Band bottom of a hexagonal array of antidots with space group P3̄m1

A particle in the infinite continuum has H = −∇²/(4π²) + V. The cell is spanned by two unit vectors 120° apart and a perpendicular one of length 0.8. With centres in fractional coordinates, V = 1.5 in balls of radius 0.17 centred at (1/3, 2/3, 0.4) and (2/3, 1/3, 0.6); and V = 0 elsewhere. Bound its least energy E₀.

Bounds are rounded outwards (lower ones down, upper ones up), and each term in a sum's upper bound is rounded up. Percentage widths come from the printed numbers.

The balls fill f = 2×(4π/3)×0.17³/(0.8×√3/2) ≈ 0.059408 of the cell. So ⟨V⟩ ≈ 0.08911, its variance is σ² ≈ 0.12573, and 0 ≤ E₀ ≤ 0.0892. Wave vectors are listed in the reciprocal basis, so exp(2πi G·r) is periodic for integers G = (h, j, l), and |G|² = (4/3)[h² + hj + j² + 1.171875l²]. The ground state is periodic, and every wave but the constant has kinetic energy t = |G|² ≥ 4/3. Temple's bound is ⟨V⟩ − σ²/(4/3 − ⟨V⟩) ≥ −0.012, no better than min V. Capping all those t at 4/3 lowers H to 4/3 + V minus 4/3 times the projector on the constant. So E is a lower bound if 4/3 + V − E is positive, with harmonic mean at least 4/3. At E = 0.0425 that mean is 1/(0.059408/(4/3 + 1.4575) + 0.940592/(4/3 − 0.0425)) ≈ 1.33341.

The Fourier coefficients are V(G) = V f F S, where F = 3(sin x − x cos x)/x³ at x = 2π|G| × radius, and S is the mean of exp(−2πi G·r) over the centres. Let w sum |V(G)|² over a set of equivalent G, so that by Parseval the w total σ². Off the constant, H ≥ t, so by the Schur complement any E below 4/3 with Σ w/(t − E) ≤ ⟨V⟩ − E is a lower bound. Try E = 0.0546, with F and w calculated from unrounded values:

G | count | t | x | F | S | w | w/(t − 0.0546) ≤
(1, 0, 0) | 6 | 4/3 | 1.23 | 0.856 | −0.5 | 0.008726 | 0.00683
(0, 0, 1) | 2 | 1.5625 | 1.34 | 0.833 | −0.809 | 0.007208 | 0.00479
(1, 0, 1) | 6 | 139/48 | 1.82 | 0.706 | −0.105 | 0.000260 | 0.00010
(0, 1, 1) | 6 | 139/48 | 1.82 | 0.706 | 0.914 | 0.01984 | 0.00699
(1, 1, 0) | 6 | 4 | 2.14 | 0.612 | 1 | 0.01785 | 0.00453
(2, 0, 0) | 6 | 16/3 | 2.47 | 0.510 | −0.5 | 0.00310 | 0.00059
(1, 1, 1) | 12 | 5.5625 | 2.52 | 0.493 | −0.809 | 0.01519 | 0.00276
(0, 0, 2) | 2 | 6.25 | 2.67 | 0.446 | 0.309 | 0.000302 | 0.00005

The remaining 0.05325, or 42% of σ², has t ≥ 331/48 and adds at most 0.00779. The total, 0.03443, is under ⟨V⟩ − E ≥ 0.03451, so E₀ ≥ 0.0546, which beats 0.0425.

Now keep all waves below t = Λ, and write [g] for a function's matrix in them. Schur's bound subtracts ([V²] − [V]²)/(Λ − E) from [V]. Capping the kinetic energy at Λ replaces [V] by [1/(Λ + V − E)]⁻¹ − Λ + E, since a positive g is at least [1/g]⁻¹. Either way, E is a lower bound if t plus that matrix has no eigenvalue below E.

waves | Λ | Ritz (upper) | Schur | capped | width/(⟨V⟩ − E₀) | time
1 | 4/3 | 0.090 | −0.005 | 0.042 | 216% | 4 ms
21 | 4 | 0.074 | 0.057 | 0.060 | 63% | 5 ms
47 | 6.90 | 0.0687 | 0.0637 | 0.0642 | 20% | 10 ms
149 | 14.1 | 0.0672 | 0.0656 | 0.0657 | 6.7% | 40 ms
393 | 26.9 | 0.06704 | 0.06637 | 0.06639 | 2.9% | 0.3 s
977 | 148/3 | 0.06684 | 0.06661 | 0.06661 | 1.0% | 2.6 s

So 0.06661 ≤ E₀ ≤ 0.06684. The table's percentages take ⟨V⟩ − E₀ as 0.02227. From 149 waves on, the width falls about as Λ^−1.5. The Ritz state has kinetic energy 0.017, and 3.3% of its weight in the balls, which fill 5.9%.

Second-order perturbation theory has Σw/t ≈ 0.00654 + 0.00461 + 0.00009 + 0.00685 + 0.00446 + 0.00058 + 0.00273 + 0.00005, plus at most 0.00773. Its energy, in [0.0554, 0.0632], is provably too low.

At other strengths:

V scaled by | ⟨V⟩ | capped, one wave | E₀ from 393 waves
−1 | −0.0891 | −0.4380 | [−0.1317, −0.1299]
0.25 | 0.0223 | 0.0175 | [0.02054, 0.02060]
1 | 0.0891 | 0.0425 | [0.06639, 0.06704]
4 | 0.3564 | 0.0653 | [0.1493, 0.1540]